Bose–Bose mixture on the stacked honeycomb lattice at filling 1/2 + 1/2

Each site of the infinite stacked honeycomb lattice (honeycomb layers directly above one another) holds any number of bosons a and b, with n = n_a + n_b. A site has 3 in-plane bonds and 2 interlayer bonds.
H = −Σ_in-plane K_ij − ½ Σ_interlayer K_ij + Σ u_i, with K_ij = a_i†a_j + ½b_i†b_j + h.c. and u = 20n_a(n_a − 1) + 20n_b(n_b − 1) + 30n_a n_b.
Bound e, the lowest energy per site at mean density ⟨n_a⟩ = 1/2 and ⟨n_b⟩ = 1/2.

Bounds and percentage ranges are rounded outwards (lower ends down, upper ends up). Gaps and other percentages come from the printed numbers.

Anderson's bound writes H as a sum of overlapping cluster Hamiltonians h, each at least its lowest level. A chemical potential handles the density: replacing u by v = u − 2.09n_a − 2.84n_b shifts e by −2.465. Each h conserves N = Σ n, so small N can be diagonalized (levels at or near the minimum are rounded down, to certified floors). For the tail of large N, h is bounded by a sum of one-site floors, since K_ij ≤ κ_i + κ_j with κ = n_a + ½n_b, and minimizing over the composition gives u ≥ (35/2)n² − 20n. Of the coefficients of n_a and n_b, the lower is used for n.
An in-plane bond has h = −K₁₂ + ¼(v₁ + v₂). On |a, b⟩, |ab, 0⟩ (symmetrized) it is [−1.2325, −3/2; −3/2, 6.2675]. For N = 0…2 the lowest levels, with their (N_a, N_b), are 0, −1.5226 (1, 0), −1.521 (1, 1). For whole n the floor is 4.375n² − 6.5225n ≥ 8n − 11.545 on each end, so h ≥ 8N − 23.09, which is at least 0.91 from N = 3 on.
An interlayer bond has 1/2 times the h of an in-plane bond.
So e ≥ 2.465 + 3/2 × (−1.5226) − 0.7613 ≥ −0.581.

For the star of bonds around a site, let h be 0.84u − 12.72n_a − 12.81n_b at the centre, plus the mean of 0.12u − 0.64n_a − 0.72n_b − 1.5K over its 3 in-plane neighbours, plus the mean of 0.04u − 0.01n_a − 0.03n_b − 0.5K over its 2 interlayer neighbours. For N = 0…9 the lowest levels, with their (N_a, N_b), are 0, −12.827 (0, 1), −13.14 (1, 1), −13.403 (2, 1), −13.591 (2, 2), −13.62 (3, 2), −13.6219 (2, 4), −13.055 (3, 4), −12.457 (4, 4), −11.598 (4, 5), and none is below −10.657 from there to N = 13. For whole n the floor is 14.7n² − 31.52n ≥ 2n − 18.82 on the centre, 0.7n² − (227/150)n ≥ 2n − 4.24 on each of 3 tips and 0.35n² − 0.655n ≥ 2n − 5.02 on each of 2 tips, so h ≥ 2N − 41.58, which is at least −13.58 from N = 14 on. The stars add up to H with u replaced by u − 13.37n_a − 13.56n_b, so e ≥ 13.465 − 13.6219 ≥ −0.157.

Trial states bound e from above. The best Gutzwiller product of one-site states that was found has n = 1. On-site energy 0 and hopping 0 give e ≤ 0.000. Products of clusters of 2 sites, holding 1/3 of the in-plane bonds, give −0.037. Those of 3 sites, holding 4/9 of the in-plane bonds, give −0.048.

In the table, a cluster's bonds first have equal weights within a class, each with its share of its ends. Then each u, n_a, n_b and bond gets its own weight. The chemical potential is optimized for every entry. Sectors up to the listed N are certified one by one, on symmetric states, which hold the lowest level by Perron–Frobenius. An asterisk means that the tail's floor is reached, so a higher N could do better. Gaps from the reweighted bounds to −0.048 are relative to T = 0.0966, the size of the hopping energy in the cluster product.
clusters | sites | N ≤ | states in the largest sector | e ≥ (equal) | e ≥ (reweighted) | gap | seconds
bonds | 2, 2 | 18 | 50 | −0.578 | −0.578 | 549% | 2
pairs of adjacent bonds of one class | 3, 3 | 6 | 52 | −0.378 | −0.324 | 286% | 0.5
4-rings | 4 | 8 | 313 | −0.363 | −0.363 | 326% | 0.4
stars | 6 | 13 | 39819 | −0.209 | −0.157* | 113% | 140

For the stars, leaving the weights of n or of u unoptimized gives −0.183 or −0.207. With all weights free, also making equivalent sites agree on every P(n) up to n = 4 gives −0.155. Thus −0.155 ≤ e ≤ −0.048, and the Gutzwiller bound is too high by 49% to 161% of T.

With the hopping scaled by s, using reweighted pairs of adjacent bonds of one class:
s | e ≥ | Gutzwiller e ≤
1/4 | −0.019 | 0.000
1/2 | −0.077 | 0.000
3/4 | −0.178 | 0.000
5/4 | −0.516 | 0.000
3/2 | −0.754 | 0.000
2 | −1.367 | −0.018
As e is concave in s, the true hopping energy at s = 1 is at least (−1.367 + 0.048)/1 = −1.319 and at most (−0.048 + 0.019)/0.75 < −0.038.